The terms of spin 2 of h¹⁶ with a reversed quadrupole force: a test of Hund's first rule by pair counting

16 electrons occupy the 22 states of one l = 5 shell, without spin–orbit coupling. With n_λ the number of pairs of orbital angular momentum λ,
H = 100 n₀ − 84 n₁ − 49 n₂ − 72 n₃ − 14 n₄ − 6 n₅ + 49 n₆ + 41 n₇ + 59 n₈ − 18 n₉ − 39 n₁₀,
scaled and rounded from Coulomb repulsion on a sphere's surface, with the monopole part dropped and the quadrupole part reversed. Bound E, the lowest of the 278 terms of spin 2, and compare it with the term that Hund's rules pick.

Bounds are rounded outwards (lower ones down, upper ones up), the certificate's collected terms down, and the distance to Hund's term down. Gaps and percentages come from the printed numbers.

Hund's term ⁷U occurs once and contains the determinant with m = 5, …, −5 up and m = 5, 4, 3, 2, 1 down. That has n₀ = 5/11, n₁ = 48/11, n₂ = 25/11, n₃ = 413/39, n₄ = 45/11, n₅ = 52/3, n₆ = 65/11, n₇ = 420/17, n₈ = 85/11, n₉ ≈ 33.01 and n₁₀ = 105/11, so, from the unrounded numbers, E(⁷U) ≈ −564.199. Likewise m = 5, 4, 3, 2, 1, 0, −1, −2, −3, −4 up and m = 5, 4, 3, 2, 1, 0 down is a ⁵Z state with n₀ = 5/11, n₁ = 45/11, n₂ = 25/11, n₃ ≈ 9.95, n₄ = 45/11, n₅ = 49/3, n₆ ≈ 6.00, n₇ ≈ 23.78, n₈ ≈ 8.75, n₉ ≈ 32.84 and n₁₀ ≈ 11.43, so, from the unrounded numbers, E ≤ −532.9.

Minimizing ⟨H⟩ over mean n_λ ≥ 0, under conditions that every state obeys, bounds E from below. Of the 120 pairs, spin 2 makes Y = n₁ + n₃ + n₅ + n₇ + n₉ = S(S + 1)/2 + 3·16·14/8 = 87 triplets. So E ≥ −8925.0, at n₁ = 87 and n₂ = 33. The squares of the charge and spin multipoles of rank k ≤ 10 can't be negative: G_k = 16 + 2 Σ R_k n_λ ≥ 0 and G′_k = 48 + 2 (Σ_(λ odd) − 3 Σ_(λ even)) R_k n_λ ≥ 0, with the 6j symbol R_k = 11(−1)^λ{5 5 λ; 5 5 k}. The six holes form pairs too. In a channel of w = 2λ + 1 (singlet) or 3(2λ + 1) (triplet) states, reordering the operators counts h_λ = n_λ + w(1 − 2·16/22) ≥ 0 of them, so n₀ ≥ 5/11, n₁ ≥ 45/11, n₂ ≥ 25/11, n₃ ≥ 105/11, n₄ ≥ 45/11, n₅ ≥ 15, n₆ ≥ 65/11, n₇ ≥ 225/11, n₈ ≥ 85/11, n₉ ≥ 285/11 and n₁₀ ≥ 105/11. With v particles unpaired (the seniority), the quasi-spin Casimir gives n₀ = (16 − v)(8 − v)/44. The levels divide into 24 with v = 4 and 254 with v = 6, so n₀ ≤ 12/11.

Each step imposes the violated condition that raises the bound most. Only the closest runners-up are named, and bounds come from the unrounded minima.
1. Imposing n₇ ≥ 225/11 gives E ≥ −6368.2, at n₁ = 732/11, n₂ = 33 and n₇ = 225/11. In its place, G₁ (which was −212) would give −6408.0, G′₁₀ (which was −211) would give −6784.1 and n₉ ≥ 285/11 would give −7215.0.
2. Imposing n₉ ≥ 285/11 gives E ≥ −4658.2, at n₁ = 447/11, n₂ = 33, n₇ = 225/11 and n₉ = 285/11. In its place, G₁ (which was −175) would give −4679.6, n₅ ≥ 15 would give −5198.2 and G′₁₀ (which was −177) would give −5287.0.
3. Imposing n₅ ≥ 15 gives E ≥ −3488.2, at n₁ = 282/11, n₂ = 33, n₅ = 15, n₇ = 225/11 and n₉ = 285/11. In its place, n₈ ≥ 85/11 would give −3823.7.
4. Imposing n₈ ≥ 85/11 gives E ≥ −2653.7, at n₁ = 282/11, n₂ = 278/11, n₅ = 15, n₇ = 225/11, n₈ = 85/11 and n₉ = 285/11. In its place, G′₂ (which was −77) would give −2676.1.
5. Imposing n₆ ≥ 65/11 gives E ≥ −2074.6, at n₁ = 282/11, n₂ = 213/11, n₅ = 15, n₆ = 65/11, n₇ = 225/11, n₈ = 85/11 and n₉ = 285/11. In its place, G₃ (which was −61) would give −2232.5.
6. G₃ = 16 − (2730 n₀ + 2184 n₁ + 1232 n₂ + 129 n₃ − 805 n₄ − 1260 n₅ − 1036 n₆ − 168 n₇ + 924 n₈ + 1260 n₉ − 900 n₁₀)/1365 is −50.8 there. Imposing G₃ ≥ 0 gives E ≥ −1717.2, at n₁ ≈ 11.99, n₃ ≈ 13.65, n₅ = 15, n₆ = 65/11, n₇ = 225/11, n₈ = 85/11, n₉ = 285/11 and n₁₀ = 213/11. In its place, G₈ (which was −27) would give −1779.2.
7. Imposing n₄ ≥ 45/11 gives E ≥ −1612.6, at n₁ ≈ 11.80, n₃ ≈ 13.84, n₄ = 45/11, n₅ = 15, n₆ = 65/11, n₇ = 225/11, n₈ = 85/11, n₉ = 285/11 and n₁₀ = 168/11. In its place, n₀ ≥ 5/11 would give −1644.3.
8. Imposing n₀ ≥ 5/11 gives E ≥ −1539.8, at n₀ = 5/11, n₁ ≈ 10.99, n₃ ≈ 14.64, n₄ = 45/11, n₅ = 15, n₆ = 65/11, n₇ = 225/11, n₈ = 85/11, n₉ = 285/11 and n₁₀ = 163/11. In its place, G₁ (which was −1.2) would give −1586.0.
9. G₁ = 16 − (30 n₀ + 29 n₁ + 27 n₂ + 24 n₃ + 20 n₄ + 15 n₅ + 9 n₆ + 2 n₇ − 6 n₈ − 15 n₉ − 25 n₁₀)/15 is −2.6 there. Imposing G₁ ≥ 0 gives E ≥ −1482.7, at n₀ = 5/11, n₁ ≈ 10.48, n₃ ≈ 14.22, n₄ = 45/11, n₅ = 15, n₆ = 65/11, n₇ = 225/11, n₈ = 85/11, n₉ ≈ 26.85 and n₁₀ = 163/11. In its place, G₁₀ (which was −11) would give −1527.0.
10. G′₁ = 48 + (90 n₀ − 29 n₁ + 81 n₂ − 24 n₃ + 60 n₄ − 15 n₅ + 27 n₆ − 2 n₇ − 18 n₈ + 15 n₉ − 75 n₁₀)/15 is −39.5 there. Imposing G′₁ ≥ 0 gives E ≥ −1282.1, at n₀ = 5/11, n₁ = 507/88, n₂ ≈ 2.85, n₃ ≈ 15.74, n₄ = 45/11, n₅ = 15, n₆ = 65/11, n₇ = 225/11, n₈ = 85/11, n₉ ≈ 30.05 and n₁₀ ≈ 11.97. In its place, n₂ ≥ 25/11 would give −1322.7.
11. G₁₀ = 16 + (352716 n₀ − 293930 n₁ + 203490 n₂ − 116280 n₃ + 54264 n₄ − 20349 n₅ + 5985 n₆ − 1330 n₇ + 210 n₈ − 21 n₉ + n₁₀)/176358 is −0.20 there. Imposing G₁₀ ≥ 0 gives E ≥ −1281.0, at n₀ = 5/11, n₁ ≈ 5.54, n₂ ≈ 2.85, n₃ ≈ 15.98, n₄ = 45/11, n₅ = 15, n₆ = 65/11, n₇ = 225/11, n₈ = 85/11, n₉ ≈ 30.02 and n₁₀ ≈ 11.97.
Now all 32 hold. For a certificate, subtract the conditions with rounded multipliers, collect terms, and give all 120 pairs the lowest coefficient:
H ≥ H − 80.9984 h₇ − 51.3828 h₅ − 103.967 h₈ − 98.5024 h₆ − 37.4545 h₄ − 145.288 h₀ − 15.7097 G₁ − 3.66464 G′₁ − 5.50159 G₁₀ − 9.48596 (Y − 87)
≥ 4342.2265 − 46.8597 n₀ − 46.8596 n₁ − 46.8596 n₂ − 46.8596 n₃ − 46.8596 n₄ − 46.8597 n₅ − 46.8597 n₆ − 46.8597 n₇ − 46.8599 n₈ − 46.8597 n₉ − 46.8597 n₁₀
≥ 4342.2265 − 120·46.8599 ≥ −1281.0.

The best S = 2 vector in 310 determinants, with n_λ ≈ 0.50, 5.77, 2.86, 12.03, 4.77, 17.51, 6.08, 21.96, 7.77, 29.72, 11.02, gives E ≤ −921.1. Its excess of 359.9 over −1281.0 comes from the certificate's terms (multiplier times value in the unrounded state), led by 51.3828·2.51 for h₅ (36%), 80.9984·1.51 for h₇ (34%), 3.66464·10.9 for G′₁ (11%), 37.4545·0.680 for h₄ (7%) and 98.5024·0.173 for h₆ (5%). The linear program (9 ms) leaves a gap of 101% of 356.9, that vector's distance to ⁷U. For O cubic in the fermion operators, O†O + OO† ≥ 0 has no three-body part. These T1 and T2 conditions (0.2 s) raise the bound to −1113.7 (gap 54%).
So −549.6 ≤ E − E(⁷U) ≤ −356.9, with the lower bound from the run with T1 and T2, whose own certificate isn't printed. The trial state proves that ⁷U isn't the ground term.

Lower and upper bounds on the lowest term of each spin, measured from ⁷U:
S | how many | linear program | + T1, T2 | at most
3 | 32 | −430.3 | −326.7 | −249.3
2 | 278 | −716.9 | −549.6 | −356.9
1 | 724 | −731.3 | −657.5 | −560.4
0 | 491 | −738.0 | −649.5 | −523.5
These bounds leave S = 1 or 0 open for the ground state.